Ground-state energy of soft matter in 8 dimensions with the harmonic contact repulsion max(0, 1 − r/2.4)²

Identical classical particles lie in 8 dimensions at mean density 1, with the pair energy v(r) = max(0, 1 − r/2.4)². They may coincide. Bound e₀, the infimum of the energy per particle e over all periodic configurations, with any cell and any number of particles in it.

Bounds are rounded outwards (lower ones down, upper ones up). Unless stated otherwise, gaps come from the printed bounds.

Poisson summation gives, for any smooth and rapidly falling radial h,
e = [ĥ(0) − h(0)]/2 + ½ Σ n (v − h)(r) + ½ Σ m ĥ(k),
where n is the mean number of partners at distance r, m ≥ 0 is the Bragg intensity at |k| > 0 (1 for each reciprocal vector of a lattice), and transforms use exp(−2πik·x). The first term is Cohn and Kumar's bound if h ≤ v and ĥ ≥ 0. Numerically v̂(0) = 99.28, and v̂ dips to −0.25 at k = 0.78, so h = v isn't allowed. The E₈ crystal has its first Bragg shell at 1.414, and putting that at the dip would take (1.414/0.78)⁸ = 117 particles per site.

The best trial crystal from a wider scan, and four of its rivals, with each pair on a site costing v(0) = 1. Both v and e use the unrounded r, and e covers all shells, with the tail bounded.
crystal | per site | first three r (n) on other sites | v(r) | e, at most
E₈ | 59 | 2.354 (14160), 3.33 (127440), 4.078 (3.96×10⁵) | 0.000362, 0, 0 | 31.57
E₈ | 60 | 2.359 (14400), 3.337 (129600), 4.086 (4.03×10⁵) | 0.000288, 0, 0 | 31.58
E₈ | 58 | 2.349 (13920), 3.322 (125280), 4.069 (3.90×10⁵) | 0.000446, 0, 0 | 31.61
E₈ | 61 | 2.364 (14640), 3.343 (131760), 4.095 (4.10×10⁵) | 0.000223, 0, 0 | 31.64
E₈ | 57 | 2.344 (13680), 3.315 (123120), 4.06 (3.83×10⁵) | 0.000540, 0, 0 | 31.70

A certificate of degree 3. With x = 0.4πr² and y = πk²/0.4, the transform takes x, x², x³ times e⁻ˣ to 4 − y, 20 − 10y + y², 120 − 90y + 18y² − y³ times 0.4^(−4) e⁻ʸ. So
h = (0.84 − 0.022x + 0.146x² − 0.0223x³) e⁻ˣ has
ĥ = 0.4^(−4) (0.996 + 0.569y − 0.2554y² + 0.0223y³) e⁻ʸ.
Interval arithmetic proves h ≤ v and ĥ ≥ 0. It's nearly tight at r = 0.42 (v = 0.6806, h = 0.6746), r = 2.38 (v = 6.944×10⁻⁵, h = 3.098×10⁻⁵) and k = 0.89 (ĥ = 0.0016). With ĥ(0) = 38.906 it gives e₀ ≥ 19.

Higher degrees, verified in the same way, with the best of five widths. Gaps are relative to the correlation energy, 18.07, by which the upper bound undercuts the 49.64 of uncorrelated particles. The shells (uncertified) are the first with a weight over 0.001 in the relaxed optimum, the cheapest n, m ≥ 0 that obey Poisson's formula to that degree. No configuration need have them.
degree | x/πr² | r (n) | k (m) | lower bound | gap | seconds (for that width)
3 | 0.4 | 0.417 (55.8), 2.38 (1.72×10⁴) | 0.891 (278) | 19.7 | 66% | 0.03
7 | 0.4 | 0.436 (70.4), 2.37 (1.50×10⁴), 3.414 (184127) | 0.843 (204), 1.243 (1965) | 24.67 | 38% | 0.04
15 | 0.8 | 0.246 (4.77), 0.486 (71), 2.366 (1.44×10⁴) | 0.833 (186), 1.206 (1370) | 25.85 | 32% | 0.08
27 | 0.8 | 0.309 (10.1), 0.466 (63.8), 2.366 (1.44×10⁴) | 0.834 (192), 1.203 (1436) | 25.96 | 31% | 0.1
Degree 41 gave no better verified bound. So 25.96 ≤ e₀ ≤ 31.57.

The gap, from unrounded values, shell by shell in the best trial state:
shell | n or m | share of gap
r = 0 | 58 | 44.3%
r = 2.354 | 14160 | 2.2%
r = 3.33 | 127440 | 0.2%
k = 0.849 | 240 | 3.1%
k = 1.201 | 2160 | under 0.1%
k = 1.471 | 6720 | 1.7%
Farther shells supply 48.5%.

The last h also proves e₀ ≥ 26.42ρ − 0.46 at every density ρ. If no two particles are closer than r₀, h ≤ v is only needed beyond it, and degree 41 gives e ≥ 25.97 for r₀ = 0.3, e ≥ 28.57 for r₀ = 0.5 and e ≥ 37.25 for r₀ = 0.7. So no configuration that keeps all particles 0.7 apart can reach e₀.